Gap of a valence-bond solid of spin 5/2

An infinite chain repeats the sites A, B, of spins 5/2, 5/2. H = Σhᵢ has P(5) on AB and P(2) + P(3) + P(4) + 3P(5) on BA, where P(J) projects two neighbours on total spin J. Bound the bulk gap Δ.

All bounds are rounded outwards (lower ones down, upper ones up). The percentage width comes from the printed bounds, as does the percentage after “at least”, which is rounded down.

The ground state Ω has n = 1, 4 spin-½ singlets on AB, BA, which caps J at 4, 1, and is unique by the AKLT argument. With x = Sᵢ·Sᵢ₊₁:
AB: J = 0, 1, 2, 3, 4, 5 has x = −35/4, −31/4, −23/4, −11/4, 5/4, 25/4
BA: J = 0, 1, 2, 3, 4, 5 has x = −35/4, −31/4, −23/4, −11/4, 5/4, 25/4, so h = −(4x + 35)(4x + 31)(1472x³ − 9488x² − 2444x − 25315)/58060800

Upper bounds. The single mode ΣuᵢSᵢᶻΩ is orthogonal to Ω. Sᵢᶻ raises a bond's total spin J by at most 1, so the bond costs K|uᵢ − uᵢ₊₁|², with K the product of the top J's probability, the mean squared matrix element and the first penalty. Correlations are ⟨SᵢᶻSⱼᶻ⟩ = (Sᵢ+1)(Sⱼ+1)/3 times −n/(n+2) for each bond between.
bond | J: probability | squared element | K | −n/(n+2)
AB | 0: 1/15, 1: 14/75, 2: 4/15, 3: 7/25, 4: 1/5 | 4 → 5: 55/108 | 11/108 | −1/3
BA | 0: 5/12, 1: 7/12 | 1 → 2: 16/9 | 28/27 | −2/3
For uᵢ = (−1)ⁱ a cell has energy 41/9 and squared norm 21, so Δ ≤ 41/189. Optimizing a plane wave that alters Ω's matrix-product tensors on 1, 2, 3 sites (13, 112, 368 parameters, 1 s) gives Δ ≤ 0.164, 0.132, 0.129 at a phase per cell of 0. On 2 sites, waves with Sᶻ = 0, 1, 2 give 0.132, 0.132, 0.357.

On three sites the penalized spins of the two bonds overlap by 6j symbols. The lowest sectors of h₁ + h₂ with several states in which both bonds can be penalized:
sites | total spin | bond spins | overlaps | least nonzero level
ABA | 5/2 | 5 × 2,3,4,5 | [[5√55/84,5√77/252,√11/84,1/252]] | (E − 1)²(31752E³ − 158760E² + 215063E − 73656) = 0, E = 0.5238
ABA | 7/2 | 5 × 2,3,4,5 | [[5√33/42,√77/21,1/7,1/42]] | (E − 1)²(882E³ − 4410E² + 5588E − 891) = 0, E = 0.1856
ABA | 9/2 | 5 × 2,3,4,5 | [[√3003/84,√65/12,√91/28,1/12]] | 1
ABA | 11/2 | 5 × 3,4,5 | [[√182/18,√14/6,2/9]] | 1
ABA | 13/2 | 5 × 4,5 | [[√3/2,1/2]] | 2E² − 10E + 11 = 0, E = (5 − √3)/2
BAB has the same least levels as ABA.
Over all sectors, listed or not, the nonzero levels are at least 0.1856 on ABA and BAB. As H² ≥ Σ(hᵢ + hᵢ₊₁)² − Σhᵢ², and h² is at most its largest weight times h, H² ≥ γH holds with γ, set by BA, equal to 0.1856 + 0.1856 − 3, which is not positive.

Lower bounds. Let εₘ be the least nonzero level of m consecutive terms with open ends. Terms more than 1 apart commute, so their products are ≥ 0, and ‖h‖ ≤ 3. Squaring the block and adding its translates, as Knabe did, then gives Δ ≥ (mεₘ − 3)/(m − 1), which no length below makes positive. More flexibly, a semidefinite program makes Σᵢⱼhᵢhⱼ/(m − |i − j|) − γΣhᵢ/m + Y⊗1 − 1⊗Y ≥ 0 on the block, where Y acts on the excited states of m − 1 terms, within each total spin. Over all translates Y cancels and only distant products are missing, so H² ≥ γH and Δ ≥ γ.
m | largest matrix | εₘ ≥ | its total spin and sites | unknowns in Y | γ | seconds
2 | 6 | 0.1856 | 7/2, ABA | 5 | fails (≈ −0.63) | 0.05
3 | 24 | 0.1669 | 3, ABAB | 118 | 0.0199 | 0.4
4 | 120 | 0.1568 | 7/2, ABABA | 2701 | 0.117 | 9.8

What mattered at m = 3. Each version of that inequality is limited by a worst block state (uncertified), whose products at distance 0, 1, … add up to about the best γ, in units of its energy. With Y = 0 it has 24, 52, 24% of its energy on successive terms, whereas Y forces equal shares, on average over where the block starts.
version | % of its energy in the leading parts of h | products by distance | γ
Y = 0 | AB(5): 48, BA(2): 35, BA(3): 15, BA(4): 2, the rest: <1 | 1.001, −1.242, 0.048 | none
no products beyond distance 1 | AB(5): 50, BA(2): 34, BA(3): 15, BA(4): 1, the rest: <1 | 1.001, −1.408 | none
full | AB(5): 54, BA(2): 39, BA(3): 7, the rest: <1 | 1.0001, −1.0812, 0.1011 | 0.0199

So 0.117 ≤ Δ ≤ 0.129, a width of 9.3% of the upper bound. The bound from the best explicit u above is too high by at least 68%.